Weighted cluster bounds for the t–J model on a two-dimensional net with triangles, hexagons and four sites per cell at n = 1/2

Spin-½ electrons move on an infinite two-dimensional lattice with sites A, B, C and D in each cell, and the operators c are projected so that no site is doubly occupied. Each cell's bonds, with the far end's cell offset in brackets, are of three types:
  α: A–B, B–D
  β: A–D
  γ: B–C, C–B(1,0), B–C(1,1)
Coordination numbers are 2 for A and D, 5 for B, and 3 for C.

  H = Σ_bonds [−t T_ij + J(S_i·S_j − (1/4) n_i n_j)],

with T_ij = Σ_σ (c†_iσ c_jσ + h.c.), n_i = n_i↑ + n_i↓ and S_i the spin at i. Here t = −1 and J = 0.4. There are n = 1/2 electrons per site, or 2 per cell, and e is the ground-state energy per site. How well do clusters of 2 to 10 sites bound e from below?

Bounds are rounded outwards (lower ones down, upper ones up). Unless stated otherwise, gaps and percentages come from the printed numbers.

Single bonds. First write H as a sum of two-site operators h.
  α, 2 per cell (1 = A, 2 = B): h = T_12 + 0.4 S_1·S_2 − 0.1 n_1 n_2. With N = 0 to 2 electrons the lowest levels are 0, −1 and −0.4.
  β, 1 per cell (1 = A, 2 = D): the same h as α.
  γ, 3 per cell (1 = B, 2 = C): the same h as α.
The minima add, so e ≥ [2 × (−1) − 1 + 3 × (−1)]/4 = −1.5000.

Upper bounds come from trial states. Uncorrelated sites, filled at random, have energy −0.0375. A Fermi sea with one fixed spin direction on each site (a net spin of 0.25 per site) gives e ≤ −0.7458. Separate strips holding 17/18 of the bonds, in matrix-product states of bond dimension 50, give e ≤ −0.7306. A gap is the distance from a lower bound to −0.7458, relative to the energy −0.0375 + 0.7458 = 0.7083 gained over the uncorrelated sites.

Anderson's clusters. Averaging a ground state over the lattice's symmetries keeps its energy and gives equivalent terms equal means. The equivalent sites are A ~ D. So if a cluster operator h has the same total coefficient, for each type of term, as one cell of H − μ Σ n_i, then 4e − 2μ = ⟨h⟩, which is at least the lowest level λ of h over all sectors of particle number and Sᶻ. Each bound has its own best μ, and a cluster's means refer to a mixture of the lowest states of h with the right density. Several clusters (I, II, …) may share h, and then their λ add. In equal sharing, each of them counts once for every symmetric copy that it has per cell. The table gives the lower bound on e when each total is shared equally, and when the shares are optimized. Sites are named by position, so B10 is site B of cell (1,0).
row | sites | shape | bonds | largest sector | equal weights | optimized | gap | seconds
(a) | A00 B00 D00; A00 B00 C00 | triangle; path | 2α 1β; 1α 1γ | 6 | −1.1613 | −1.0767 | 47% | 0.1
(b) | A00 B00 D00; B00 C00 B10 | triangle; path | 2α 1β; 2γ | 6 | −1.0117 | −0.9744 | 32% | <0.1
(c) | A00 B00 C00 D00 | triangle, one dangling site | 2α 1β 1γ | 12 | −1.0613 | −1.0613 | 45% | <0.1
(d) | A00 B00 C00 D00 C11 | triangle, two dangling sites | 2α 1β 2γ | 30 | −0.8986 | −0.8986 | 22% | <0.1
(e) | C00 A10 B10 C10 D10 C21 | triangle, three dangling sites | 2α 1β 3γ | 90 | −0.8766 | −0.8766 | 18% | <0.1
(f) | A00 B00 C00 D00 A10 B10 D10 | two triangles | 4α 2β 2γ | 210 | −0.9186 | −0.9186 | 24% | 0.1
(g) | B00 C00 A10 B10 C10 D10 C21 | triangle, four dangling sites | 2α 1β 4γ | 210 | −0.8869 | −0.8490 | 15% | 0.4
(h) | A00 B00 D00 A11 B11 C11 D11 B21 | two triangles, one dangling site | 4α 2β 3γ | 560 | −0.8847 | −0.8783 | 19% | 0.7
(i) | B00 C01 A11 B11 C11 D11 B21 C22 | triangle, five dangling sites | 2α 1β 5γ | 560 | −0.8699 | −0.8291 | 12% | 0.7
(j) | A00 B00 C00 D00 A10 B10 D10 C11 C21 | two triangles, two dangling sites | 4α 2β 4γ | 1680 | −0.8774 | −0.8665 | 17% | 0.7
(k) | A00 B00 C00 D00 A10 B10 C10 D10 C21 | two triangles, two dangling sites | 4α 2β 4γ | 1680 | −0.8701 | −0.8446 | 14% | 2
(l) | A00 B00 D00 A11 B11 C11 D11 A21 B21 D21 | three triangles | 6α 3β 3γ | 4200 | −0.8683 | −0.8683 | 17% | 1
(m) | A00 B00 D00 C01 A11 B11 C11 D11 B21 C22 | two triangles, three dangling sites | 4α 2β 5γ | 4200 | −0.8651 | −0.8258 | 11% | 5
With equal weights (c), (f), (g), (h), (j) and (k) each lose to some smaller cluster. Optimized, (g) with 7 sites beats every equal-weight row. At equal size, optimized (g) beats (f), (i) beats (h) and (m) beats (l) despite having fewer bonds.

Number the sites as listed, from 1. Row (a) has bonds α 12 23, β 13 in I and α 12, γ 23 in II. Its optimized weights, at μ = −0.97, round to
  h on I = 1.3(T_12 + T_23)/2 + T_13 + 0.85(S_1·S_2 + S_2·S_3)/2 + 0.4 S_1·S_3 − 0.21(n_1 n_2 + n_2 n_3)/2 − 0.1 n_1 n_3 + 2(n_1 + n_3)/2 + 0.42 n_2.
  h on II = 0.7 T_12 + 3 T_23 − 0.05 S_1·S_2 + 1.2 S_2·S_3 + 0.01 n_1 n_2 − 0.3 n_2 n_3 − 0.06 n_1 + 0.55 n_2 + 0.97 n_3.
With 0, 1, 2, … electrons the lowest levels are about 0.000, −0.002, −0.004, 1.78 on I; 0.00, −2.363, −2.369, 0.27 on II. The proved minima give e ≥ [−0.0038 − 2.3689 − 0.97 × 2]/4 ≥ −1.0782. A separate certificate, not shown, has less rounded coefficients, and its own minima over all particle numbers give −1.0767.

Row (b) has bonds α 12 23, β 13 in I and γ 12 23 in II. Its optimized weights, at μ = −1, round to
  h on I = 2(T_12 + T_23)/2 + T_13 + 0.8(S_1·S_2 + S_2·S_3)/2 + 0.4 S_1·S_3 − 0.2(n_1 n_2 + n_2 n_3)/2 − 0.1 n_1 n_3 + 2(n_1 + n_3)/2 + 0.46 n_2.
  h on II = 3(T_12 + T_23)/2 + 1.2(S_1·S_2 + S_2·S_3)/2 − 0.3(n_1 n_2 + n_2 n_3)/2 + 0.54(n_1 + n_3)/2 + n_2.
The levels are about 0.00, −0.380, −0.380, 1.86 on I; 0.00, −1.517, −1.517, 0.64 on II. The proved minima give e ≥ [−0.3803 − 1.5175 − 1 × 2]/4 ≥ −0.9745. A separate certificate with less rounded coefficients gives −0.9744.

Row (i) has bonds α 34 46, β 36, γ 15 24 45 48 57. In its certificate, at μ = −0.79, h is the sum over rows of the coefficient times the average of the operators.
operators | equal share | mean at equal shares (uncertified) | optimized coefficient, rounded
T_ij on γ bonds, total 3:
  T_15, T_57 | 2/5 | −0.67 | 0.71
  T_24, T_48 | 2/5 | −0.55 | 1.22
  T_45 | 1/5 | −0.35 | 1.07
S_i·S_j on γ bonds, total 1.2:
  S_1·S_5, S_5·S_7 | 2/5 | −0.06 | 0.57
  S_2·S_4, S_4·S_8 | 2/5 | −0.09 | −0.27
  S_4·S_5 | 1/5 | −0.09 | 0.9
n_i n_j on γ bonds, total −0.3:
  n_1 n_5, n_5 n_7 | 2/5 | 0.09 | 0.04
  n_2 n_4, n_4 n_8 | 2/5 | 0.13 | −0.29
  n_4 n_5 | 1/5 | 0.29 | −0.05
n_i on B, total 0.79:
  n_1, n_7 | 2/3 | 0.37 | 0.04
  n_4 | 1/3 | 0.60 | 0.75
n_i on C, total 0.79:
  n_2, n_8 | 2/3 | 0.32 | 0.09
  n_5 | 1/3 | 0.53 | 0.7
The terms that leave no choice add 2(T_34 + T_46)/2 + T_36 + 0.8(S_3·S_4 + S_4·S_6)/2 − 0.2(n_3 n_4 + n_4 n_6)/2 + 0.4 S_3·S_6 − 0.1 n_3 n_6 + 1.58(n_3 + n_6)/2.
The levels are about 0.00, −1.20, −1.56, −1.737, −1.736, −1.706, −1.44, −0.60, 1.50. The proved minimum gives e ≥ [−1.7366 − 0.79 × 2]/4 ≥ −0.8292. A separate certificate with less rounded coefficients gives −0.8291. Equal weights let ⟨T_45⟩ exceed ⟨T_15⟩ by 0.32, and the optimum brings both to about −0.56.

Reweighting (i) gains 0.0408, or 33% of its gap at equal weights. By the unrounded bounds of separate runs, reweighting only n_i n_j gives 72% of that gain, only n_i gives 56%, only T_ij gives 47% and only S_i·S_j gives 1%. Reweighting all but n_i n_j gives over 99%, all but n_i gives 91%, all but T_ij gives 95% and all but S_i·S_j gives 94%.

The gap 0.0833 of (i) splits among the terms of H by the difference of their uncertified means:
term | coefficient per site | mean in the bound | in the best trial state | part of the gap
T_ij on α bonds | 0.5 | −0.2986 | −0.3842 | −0.043
T_ij on β bonds | 0.25 | −0.8851 | −0.8592 | 0.006
T_ij on γ bonds | 0.75 | −0.5616 | −0.4520 | 0.082
S_i·S_j on α bonds | 0.2 | 0.0257 | 0.0684 | 0.009
S_i·S_j on γ bonds | 0.3 | −0.0662 | 0.0301 | 0.029
Four smaller terms, not listed, make up −0.0002.

Result: −0.8258 ≤ e ≤ −0.7458, a gap of 11%. The lower bound comes from row (m), by a separate certificate that is not shown.